Weighted clusters for the spin-1/2 Heisenberg model on a bond-depleted triangular lattice, J = (1, 1, 0.4)

Spins 1/2 sit on an infinite triangular lattice with 2/7 of its bonds removed. Its 2D cell has seven sites (A, B1 to B6), and B3(−1,1) is B3 shifted by (−1,1) cells. Each cell's 15 bonds form three symmetry classes:
class 1, J₁ = 1: B1–B5, B1–B6, B2–B3, B2–B4, B3–B4, B5–B6 (making triangles)
class 2, J₂ = 1: A–B1, A–B2, A–B3(−1,1), A–B4(−1,0), A–B5(0,1), A–B6(−1,1) (making six-arm stars)
class 3, J₃ = 0.4: B1–B3(−1,0), B2–B6, B4–B5(0,1) (making dimers)
H = Σ J Sᵢ·Sⱼ counts each bond once, with ħ = 1. Bound the ground-state energy per site, e.

Bounds are rounded outwards (lower ones down, upper ones up). Unless stated otherwise, gaps and percentages come from the printed numbers.

Let c₁, c₂, c₃ be the means of ⟨S·S⟩ over each class. Then e = (6/7)c₁ + (6/7)c₂ + (6/35)c₃. Adding angular momenta shows 2c₁ + c₂ + c₃ ≥ −3/2 on a four-arm star (B1, A, B5, B6, B3(−1,0)), 6c₂ ≥ −2 on a six-arm star (A, B1, B2, B4(−1,0), B5(0,1), B3(−1,1), B6(−1,1)) and 3c₁ ≥ −3/4 on a triangle (B1, B5, B6). Multiplying by 6/35, 4/35 and 6/35 and summing gives e ≥ −0.6143.

Any state bounds e from above. These repeat a unit along the given cell vectors, perhaps with commuting or disjoint gates on top, so that interval arithmetic can evaluate them on the infinite lattice.
optimized unit | repeated by | e ≤
21 unentangled spins | (1,1) (1,−2) | −0.3514
21 spins with 45 commuting gates exp(−iθSᶻSᶻ), one a bond, in local axes | (1,1) (1,−2) | −0.4643
one 15-site and two 3-site clusters | (1,1) (1,−2) | −0.4430
one 15-site and two 3-site clusters joined by three 4-site gates | (1,1) (1,−2) | −0.4717

For Anderson's cluster bound, spread one cell's total couplings, 6 for c₁, 6 for c₂ and 1.2 for c₃, over the matching terms in a cluster, to make an operator W. Averaged over its symmetry copies, ⟨W⟩ = 7e in the ground state, so e ≥ λ/7 for its lowest eigenvalue λ. The weights can be tuned, and other terms added with weights that cancel over equivalent places, since neither changes that average. These are five of 46 clusters tried with tuned weights, each the best trade-off of bound and simplicity in its size range, except V, picked as a weaker contrast:
I, a class-2 bond with four of its eight neighbours: A, B1, B2, B6, B5, B6(−1,1)
II, B1 with its four neighbours and three further sites: B1, B5, B6, A, B3(−1,0), B2, B4(−1,0), B3(−1,1)
III, B1 with its four neighbours and six further sites: B1, B5, B6, A, B3(−1,0), B2, B4(−1,0), A(0,−1), B2(−1,0), B6(−1,1), B3(−1,1)
IV, B1 with its four neighbours and eight further sites: B1, B5, B6, A, B3(−1,0), B2, B4(−1,0), A(0,−1), B2(−1,0), B6(−1,1), B5(0,1), B3(−1,1), A(1,−1)
V, A with its six neighbours and six further sites: A, B1, B2, B4(−1,0), B5(0,1), B3(−1,1), B6(−1,1), B4, B6, B1(0,1), B3(−1,0), B2(−1,1), B5(−1,1)

The table has certified lower bounds on e, with the number of free weights in brackets. The gap is from a row's best bound to the best trial state's energy, relative to that energy's magnitude, 0.4717.
cluster | sites | bonds by class | equal weights | tuned weights | added pair terms | added four-site terms | gap | seconds
I | 6 | 3+3+1 | −0.6390 | −0.6142 (4) | none free | none free | 30% | <0.1
II | 8 | 4+4+2 | −0.6460 | −0.5710 (7) | −0.5692 (13) | −0.5595 (21) | 19% | 0.2
III | 11 | 6+7+2 | −0.5847 | −0.5379 (12) | −0.5278 (33) | not run | 12% | 0.8
IV | 13 | 6+9+2 | −0.5725 | −0.5243 (14) | −0.5104 (54) | not run | 8.2% | 12
V | 13 | 6+6+6 | −0.7966 | none free | none free | none free | 69% | 0.3
On IV, tuned weights close 48% of the gap from −0.5725 and added pair terms 14%. The 11 sites of III beat the 13 of V by 0.2688.

Number the sites of IV from 1 to 13. Each row's terms share its weight evenly.
for | terms | equal weight | mean in a ground state of that W | tuned weight
c₁ | 1–2 | 1 | −0.471 | 1.2
c₁ | 1–3 | 1 | −0.126 | 1.31
c₁ | 2–3 | 1 | −0.025 | 1.11
c₁ | 5–7 | 1 | −0.101 | 0.79
c₁ | 5–9 | 1 | 0.054 | 0.87
c₁ | 7–9 | 1 | −0.676 | 0.72
c₂ | 1–4 | 2/3 | −0.173 | 1.4
c₂ | 2–8 | 2/3 | −0.476 | 0.09
c₂ | 3–13 | 2/3 | −0.571 | 0.18
c₂ | 4–6 | 2/3 | −0.307 | 0.84
c₂ | 4–7 | 2/3 | −0.185 | 0.94
c₂ | 4–10 | 2/3 | −0.363 | 0.75
c₂ | 4–11 | 2/3 | −0.363 | 0.75
c₂ | 4–12 | 2/3 | −0.363 | 0.75
c₂ | 5–8 | 2/3 | −0.490 | 0.3
c₃ | 1–5 | 0.6 | −0.422 | 0.85
c₃ | 3–6 | 0.6 | −0.357 | 0.35
Equal weights let c₁ be −0.676 on 7–9 but 0.054 on the equivalent 5–9. Tuning gives these two terms the weights 0.72 and 0.87, and both means become −0.226 in a mixture of the tuned W's lowest states. For total Sᶻ = 1/2, 3/2, 5/2, 7/2, 9/2, W's lowest levels are −3.6704, −3.6704, −3.6704, −3.6036, −2.1683, and no other sector goes below the least of them. With these rounded weights, interval Cholesky factorization proves W ≥ −3.6704, so e ≥ −0.5244. The table's −0.5243 comes from a separate certificate, with the weights tuned to seven decimals.

That optimum still tells apart operators that the lattice makes equivalent. Added terms equalize the sets (a), (b) and (c) in turn, each the best of up to four tried, using 13 of the 40 further free weights.
set | added terms | mean just before its turn | weight
(a) | S·S on 1–6 | 0.183 | −0.024
(a) | S·S on 1–7 | 0.176 | 0.114
(a) | S·S on 2–5 | 0.165 | −0.655
(a) | S·S on 6–11 | 0.226 | 0.082
(a) | S·S on 7–10 | 0.214 | 0.03
(a) | S·S on 10–12 | 0.250 | 0.226
(a) | S·S on 11–12 | 0.250 | 0.227
(b) | S·S on 2–9 | −0.271 | −0.137
(b) | S·S on 3–7 | −0.187 | 0.123
(b) | S·S on 5–10 | −0.164 | 0.014
(c) | S·S on 1–10 | 0.197 | −0.329
(c) | S·S on 1–11 | 0.191 | −0.316
(c) | S·S on 6–7 | 0.211 | 0.073
(c) | S·S on 6–12 | 0.229 | 0.12
(c) | S·S on 7–12 | 0.220 | 0.107
(c) | S·S on 10–11 | 0.249 | 0.345
The 17 earlier weights are now 1.067, 1.353, 1.178, 0.828, 0.904, 0.67, 1.263, 0.014, 0.176, 0.841, 0.949, 0.78, 0.809, 0.881, 0.287, 0.903, 0.297. With this rounding, W ≥ −3.6092, so e ≥ −0.5156, a gain of 0.0088. With unrounded weights, the three steps bring 58%, 13% and 29% of the gain. The table's −0.5104 comes from a separate certificate, with all 54 free weights tuned to seven decimals.

The best lower bound is the table's entry for IV with added pair terms, whose certificate isn't printed. So −0.5104 ≤ e ≤ −0.4717, which is 0.1203 to 0.1590 below the unentangled state's −0.3514. Diagonalizing 14 sites with periods (1,0) (1,−2) gives an uncertified −0.4760.
uncertified mean | optimum of cluster IV | best trial state | difference × coefficient in e
c₁ | −0.2243 | −0.2126 | 0.0100
c₂ | −0.3060 | −0.2991 | 0.0059
c₃ | −0.3256 | −0.1933 | 0.0227
The last column adds up to 0.0386, which differs from cluster IV's gap of 0.0387 owing to rounding.

Retuning cluster IV, without added terms, at other values of J₃ gives these bounds, beside its uncertified means:
J₃ | e ≥ | c₁ | c₂ | c₃
−0.2 | −0.4789 | −0.24 | −0.32 | 0.03
0 | −0.4818 | −0.24 | −0.32 | −0.11
0.2 | −0.4979 | −0.24 | −0.32 | −0.26
0.6 | −0.5572 | −0.21 | −0.31 | −0.41
0.8 | −0.5947 | −0.20 | −0.31 | −0.46
1.2 | −0.6790 | −0.18 | −0.30 | −0.52
Used as a trial state at another J₃, the original ground state has energy e + ((3/7)c₃)(J₃ − 0.4), which can't be below that row's bound. Since e ≤ −0.4717, J₃ = 1.2 gives c₃ ≥ (−0.6790 + 0.4717)/(12/35) ≥ −0.605 and J₃ = −0.2 gives c₃ ≤ (−0.4789 + 0.4717)/(−9/35) ≤ 0.028.